Consistent marginals for the spin-(1, ½) XX chain with single-ion anisotropy

Each cell n ∈ ℤ has spins aₙ and bₙ of lengths 1 and ½ (ħ = 1), and

H = Σₙ [aˣₙbˣₙ + aʸₙbʸₙ + bˣₙaˣₙ₊₁ + bʸₙaʸₙ₊₁ + (aᶻₙ)²].

Bound the ground-state energy per cell, e, by requiring a cluster's density matrix to look translation invariant.

Gaps and percentages come from the printed, rounded numbers, unless stated otherwise.

On the consecutive sites a₁, b₁, a₂, b₂, a₃, b₃ (written a₁…b₃), sharing each term equally among its copies gives

K = (1/3) [aˣ₁bˣ₁ + aʸ₁bʸ₁ + aˣ₂bˣ₂ + aʸ₂bʸ₂ + aˣ₃bˣ₃ + aʸ₃bʸ₃ + (aᶻ₁)² + (aᶻ₂)² + (aᶻ₃)²] + (1/2) (bˣ₁aˣ₂ + bʸ₁aʸ₂ + bˣ₂aˣ₃ + bʸ₂aʸ₃),

whose translates add up to H. The lowest sectors of K begin at −0.86231 for total Sᶻ = ±½ (48 states), −0.685 for ±3/2 (35) and −0.302 for ±5/2 (18). So e ≥ −0.8624 (bounds are verified and rounded outwards). Averaged over translations, the true state has the same reduced density matrix (marginal) on a₁…b₂ and a₂…b₃, and minimizing ⟨K⟩ under that condition raises the bound to −0.8284. To see what matters, each row below requires one more operator to have the same mean on all its copies in the cluster. Each was picked for its gain and simplicity, from up to 13 tried at that step. Any last rows that gained almost nothing are left out.

operator | copies' means in the previous optimal density matrix | e ≥ | part of the full gain so far
(aᶻₙ)² | 0.14, 0.31, 0.34 | −0.8418 | 61%
aˣₙbˣₙ + aʸₙbʸₙ | −0.57, −0.48, −0.60 | −0.8291 | 98%

The multipliers of these conditions add terms that cancel between translates. Rounded, they give the certificate

K′ = 0.2 (aˣ₁bˣ₁ + aʸ₁bʸ₁) + 0.6 (aˣ₂bˣ₂ + aʸ₂bʸ₂) + 0.2 (aˣ₃bˣ₃ + aʸ₃bʸ₃) + 0.5 (bˣ₁aˣ₂ + bʸ₁aʸ₂) + 0.5 (bˣ₂aˣ₃ + bʸ₂aʸ₃) + 0.1 (aᶻ₁)² + 0.6 (aᶻ₂)² + 0.3 (aᶻ₃)².

The lowest sectors of K′ begin at −0.83073 for total Sᶻ = ±½, −0.721 for ±3/2 and −0.489 for ±5/2. So e ≥ −0.8308. The last row's −0.8291 uses the multipliers before rounding, and the full −0.8284 uses all the conditions, in separate certificates.

On a₁…a₄, equal shares give −0.8455, and equal marginals on a₁…a₃ and a₂…a₄ give −0.8210.

operator | copies' means in the previous optimal density matrix | e ≥ | part of the full gain so far | lost if only this row is dropped (from unrounded values)
(aᶻₙ)² | 0.19, 0.32, 0.32, 0.19 | −0.8333 | 50% | 96%
aˣₙbˣₙ + aʸₙbʸₙ | −0.591, −0.533, −0.527 | −0.8275 | 73% | 26%
bˣₙaˣₙ₊₁ + bʸₙaʸₙ₊₁ | −0.548, −0.512, −0.579 | −0.8212 | 99% | 26%

Rounded, the multipliers of these conditions give

K″ = 0.15 (aˣ₁bˣ₁ + aʸ₁bʸ₁) + 0.5 (aˣ₂bˣ₂ + aʸ₂bʸ₂) + 0.35 (aˣ₃bˣ₃ + aʸ₃bʸ₃) + 0.35 (bˣ₁aˣ₂ + bʸ₁aʸ₂) + 0.5 (bˣ₂aˣ₃ + bʸ₂aʸ₃) + 0.15 (bˣ₃aˣ₄ + bʸ₃aʸ₄) + 0.05 (aᶻ₁)² + 0.45 (aᶻ₂)² + 0.45 (aᶻ₃)² + 0.05 (aᶻ₄)².

The lowest sectors of K″ begin at −0.821203 for total Sᶻ = ±½, −0.763 for ±3/2 and −0.643 for ±5/2. So e ≥ −0.8213. The last row's −0.8212 uses the multipliers before rounding, and the full −0.8210 uses all the conditions, in separate certificates.

Matrix-product states of bond dimension χ give e ≤ −0.779 (χ = 2), −0.795 (χ = 4) and −0.799 (χ = 8 to 32). The best product state found has −0.618, so the correlation energy is about 0.181. The table's three lower bounds impose no condition, equal means for the terms of H, and equal marginals. The gap from the third to −0.799 is given relative to the correlation energy.

best cluster tried of each length | states | no condition | terms of H | marginals | gap | time
a₁b₁a₂ | 18 | −0.890 | −0.890 | −0.890 | 50% | 0.02 s
a₁…b₂ | 36 | −0.954 | −0.890 | −0.890 | 50% | 0.04 s
b₁…b₃ | 72 | −0.859 | −0.842 | −0.842 | 24% | 0.05 s
a₁…b₃ | 216 | −0.8624 | −0.8291 | −0.8284 | 16% | 0.1 s
a₁…a₄ | 648 | −0.8455 | −0.8212 | −0.8210 | 12% | 1 s

Hence −0.8210 ≤ e ≤ −0.799. The lower bound comes from the marginals on a₁…a₄, by a separate certificate that is not printed. On a₁…a₄, operators outside H close 0.9% of the gap left at −0.8212.

uncertified mean | optimum on 6 spins | on 7 | trial state
aˣₙbˣₙ + aʸₙbʸₙ | −0.547 | −0.546 | −0.536
bˣₙaˣₙ₊₁ + bʸₙaʸₙ₊₁ | −0.556 | −0.546 | −0.536
(aᶻₙ)² | 0.275 | 0.272 | 0.273

The optimum has entropy 1.00 bits on a₁…b₃ but 1.49 on a₁…b₂, a drop that no translation-invariant state can have. On a₁…a₄ the drop is 0.51 bits.

With coefficient g on O = (aᶻₙ)², equal marginals within a₁…b₃ and freshly optimized trial states with χ ≤ 16 give:

g | e ≥ | e ≤ | product state | gap | ⟨O⟩ at the optimum | in the trial state
0.25 | −1.077 | −1.049 | −0.883 | 17% | 0.394 | 0.404
0.5 | −0.984 | −0.955 | −0.781 | 17% | 0.350 | 0.354
1 | −0.8284 | −0.799 | −0.618 | 16% | 0.275 | 0.273
1.5 | −0.707 | −0.679 | −0.500 | 16% | 0.216 | 0.212
2 | −0.610 | −0.585 | −0.414 | 15% | 0.172 | 0.166